Pair creation of bosons on a tree of six sites

The a are boson annihilation operators. Enclose the lowest eigenvalue E₀ of
  (a) H = 9a₁†a₁ + 9a₂†a₂ + 9a₃†a₃ + 9a₄†a₄ + 9a₅†a₅ + 9a₆†a₆ + (2a₁a₂ + 2a₂a₃ + 2a₃a₄ + 2a₄a₅ + 2a₄a₆ + h.c.)
  (b) H = 5a₁†a₁ + 5a₂†a₂ + 5a₃†a₃ + 5a₄†a₄ + 5a₅†a₅ + 5a₆†a₆ + (2a₁a₂ + 2a₂a₃ + 2a₃a₄ + 2a₄a₅ + 2a₄a₆ + h.c.)
  (c) H = 14a₁†a₁ + 14a₂†a₂ + 14a₃†a₃ + 14a₄†a₄ + 14a₅†a₅ + 14a₆†a₆ + (3a₁a₂ + 3a₂a₃ + 3a₃a₄ + 3a₄a₅ + 3a₄a₆ + h.c.)

Bounds are rounded outwards (lower ones down, upper ones up). Percentages come from the rounded numbers as printed.

(a) Write |A|² for A†A, and share each pair term between the squares of its two sites:
  |8a₁ + a₂†|² = 1 + 64a₁†a₁ + a₂†a₂ + (8a₁a₂ + h.c.)
  |a₁† + 8a₂ + a₃†|² = 2 + a₁†a₁ + 64a₂†a₂ + a₃†a₃ + (8a₁a₂ + a₃†a₁ + 8a₂a₃ + h.c.)
  |a₂† + 8a₃ + a₄†|² = 2 + a₂†a₂ + 64a₃†a₃ + a₄†a₄ + (8a₂a₃ + a₄†a₂ + 8a₃a₄ + h.c.)
  |a₃† + 8a₄ + a₅† + a₆†|² = 3 + a₃†a₃ + 64a₄†a₄ + a₅†a₅ + a₆†a₆ + (8a₃a₄ + a₅†a₃ + a₆†a₃ + 8a₄a₅ + 8a₄a₆ + a₆†a₅ + h.c.)
  |a₄† + 8a₅|² = 1 + a₄†a₄ + 64a₅†a₅ + (8a₄a₅ + h.c.)
  |a₄† + 8a₆|² = 1 + a₄†a₄ + 64a₆†a₆ + (8a₄a₆ + h.c.)
Subtracting these from H with weights 1/8, 1/8, 1/8, 1/8, 1/8, 1/8 leaves R, where
  8R = −10 + 7a₁†a₁ + 6a₂†a₂ + 6a₃†a₃ + 5a₄†a₄ + 7a₅†a₅ + 7a₆†a₆ − (a₃†a₁ + a₄†a₂ + a₅†a₃ + a₆†a₃ + a₆†a₅ + h.c.).
Its quadratic part is diagonally dominant, hence nonnegative, so E₀ ≥ −5/4 = −1.25.

For an upper bound, take (9 − a₁†a₂† − a₂†a₃† − a₃†a₄† − a₄†a₅† − a₄†a₆†)|0⟩. With amplitudes v₀ and vᵢⱼ, pair couplings g and frequencies ω, the energy is 2v₀Σ gᵢⱼvᵢⱼ + Σ (ωᵢ + ωⱼ)vᵢⱼ² over the squared norm. So ⟨H⟩ = [18·(−10) + 18 + 18 + 18 + 18 + 18]/86 = −45/43 ≤ −1.0465.

Hence −1.25 ≤ E₀ ≤ −1.0465, a gap of 19% of the trial energy's depth below the vacuum (at 0). Numerically (uncertified) E₀ ≈ −1.1561, so the upper bound has 54% of the slack.

(b) Take
  |4a₁ + a₂†|² = 1 + 16a₁†a₁ + a₂†a₂ + (4a₁a₂ + h.c.)
  |a₁† + 4a₂ + a₃†|² = 2 + a₁†a₁ + 16a₂†a₂ + a₃†a₃ + (4a₁a₂ + a₃†a₁ + 4a₂a₃ + h.c.)
  |a₂† + 4a₃ + a₄†|² = 2 + a₂†a₂ + 16a₃†a₃ + a₄†a₄ + (4a₂a₃ + a₄†a₂ + 4a₃a₄ + h.c.)
  |a₃† + 4a₄ + a₅† + a₆†|² = 3 + a₃†a₃ + 16a₄†a₄ + a₅†a₅ + a₆†a₆ + (4a₃a₄ + a₅†a₃ + a₆†a₃ + 4a₄a₅ + 4a₄a₆ + a₆†a₅ + h.c.)
  |a₄† + 4a₅|² = 1 + a₄†a₄ + 16a₅†a₅ + (4a₄a₅ + h.c.)
  |a₄† + 4a₆|² = 1 + a₄†a₄ + 16a₆†a₆ + (4a₄a₆ + h.c.)
Subtracting these from H with weights 1/4, 1/4, 1/4, 1/4, 1/4, 1/4 leaves R, where
  4R = −10 + 3a₁†a₁ + 2a₂†a₂ + 2a₃†a₃ + a₄†a₄ + 3a₅†a₅ + 3a₆†a₆ − (a₃†a₁ + a₄†a₂ + a₅†a₃ + a₆†a₃ + a₆†a₅ + h.c.).
The quadratic part of 4R is |−a₂ + a₄|² + |a₂|² + (1/3)|3a₁ − a₃|² + (1/3)|−a₃ + 3a₅ − a₆|² + (4/3)|a₃ − a₆|² + (4/3)|a₆|², so E₀ ≥ −5/2 = −2.5.

For an upper bound, take (6 − a₁†a₂† − a₂†a₃† − a₃†a₄† − a₄†a₅† − a₄†a₆†)|0⟩. So ⟨H⟩ = [12·(−10) + 10 + 10 + 10 + 10 + 10]/41 = −70/41 ≤ −1.7073.

Hence −2.5 ≤ E₀ ≤ −1.7073, a gap of 46% of the trial energy's depth below the vacuum (at 0). Numerically E₀ ≈ −2.3426, so the upper bound has 80% of the slack.

(c) Take
  |26a₁ + 3a₂†|² = 9 + 676a₁†a₁ + 9a₂†a₂ + (78a₁a₂ + h.c.)
  |3a₁† + 26a₂ + 3a₃†|² = 18 + 9a₁†a₁ + 676a₂†a₂ + 9a₃†a₃ + (78a₁a₂ + 9a₃†a₁ + 78a₂a₃ + h.c.)
  |3a₂† + 26a₃ + 3a₄†|² = 18 + 9a₂†a₂ + 676a₃†a₃ + 9a₄†a₄ + (78a₂a₃ + 9a₄†a₂ + 78a₃a₄ + h.c.)
  |3a₃† + 26a₄ + 3a₅† + 3a₆†|² = 27 + 9a₃†a₃ + 676a₄†a₄ + 9a₅†a₅ + 9a₆†a₆ + (78a₃a₄ + 9a₅†a₃ + 9a₆†a₃ + 78a₄a₅ + 78a₄a₆ + 9a₆†a₅ + h.c.)
  |3a₄† + 26a₅|² = 9 + 9a₄†a₄ + 676a₅†a₅ + (78a₄a₅ + h.c.)
  |3a₄† + 26a₆|² = 9 + 9a₄†a₄ + 676a₆†a₆ + (78a₄a₆ + h.c.)
Subtracting these from H with weights 1/52, 1/52, 1/52, 1/52, 1/52, 1/52 leaves R, where
  52R = −90 + 43a₁†a₁ + 34a₂†a₂ + 34a₃†a₃ + 25a₄†a₄ + 43a₅†a₅ + 43a₆†a₆ − (9a₃†a₁ + 9a₄†a₂ + 9a₅†a₃ + 9a₆†a₃ + 9a₆†a₅ + h.c.).
Its quadratic part is diagonally dominant, hence nonnegative, so E₀ ≥ −45/26 ≥ −1.7308.

For an upper bound, take (10 − a₁†a₂† − a₂†a₃† − a₃†a₄† − a₄†a₅† − a₄†a₆†)|0⟩. So ⟨H⟩ = [20·(−15) + 28 + 28 + 28 + 28 + 28]/105 = −32/21 ≤ −1.5238.

Hence −1.7308 ≤ E₀ ≤ −1.5238, a gap of 14% of the trial energy's depth below the vacuum (at 0). Numerically E₀ ≈ −1.6672, so the upper bound has 69% of the slack.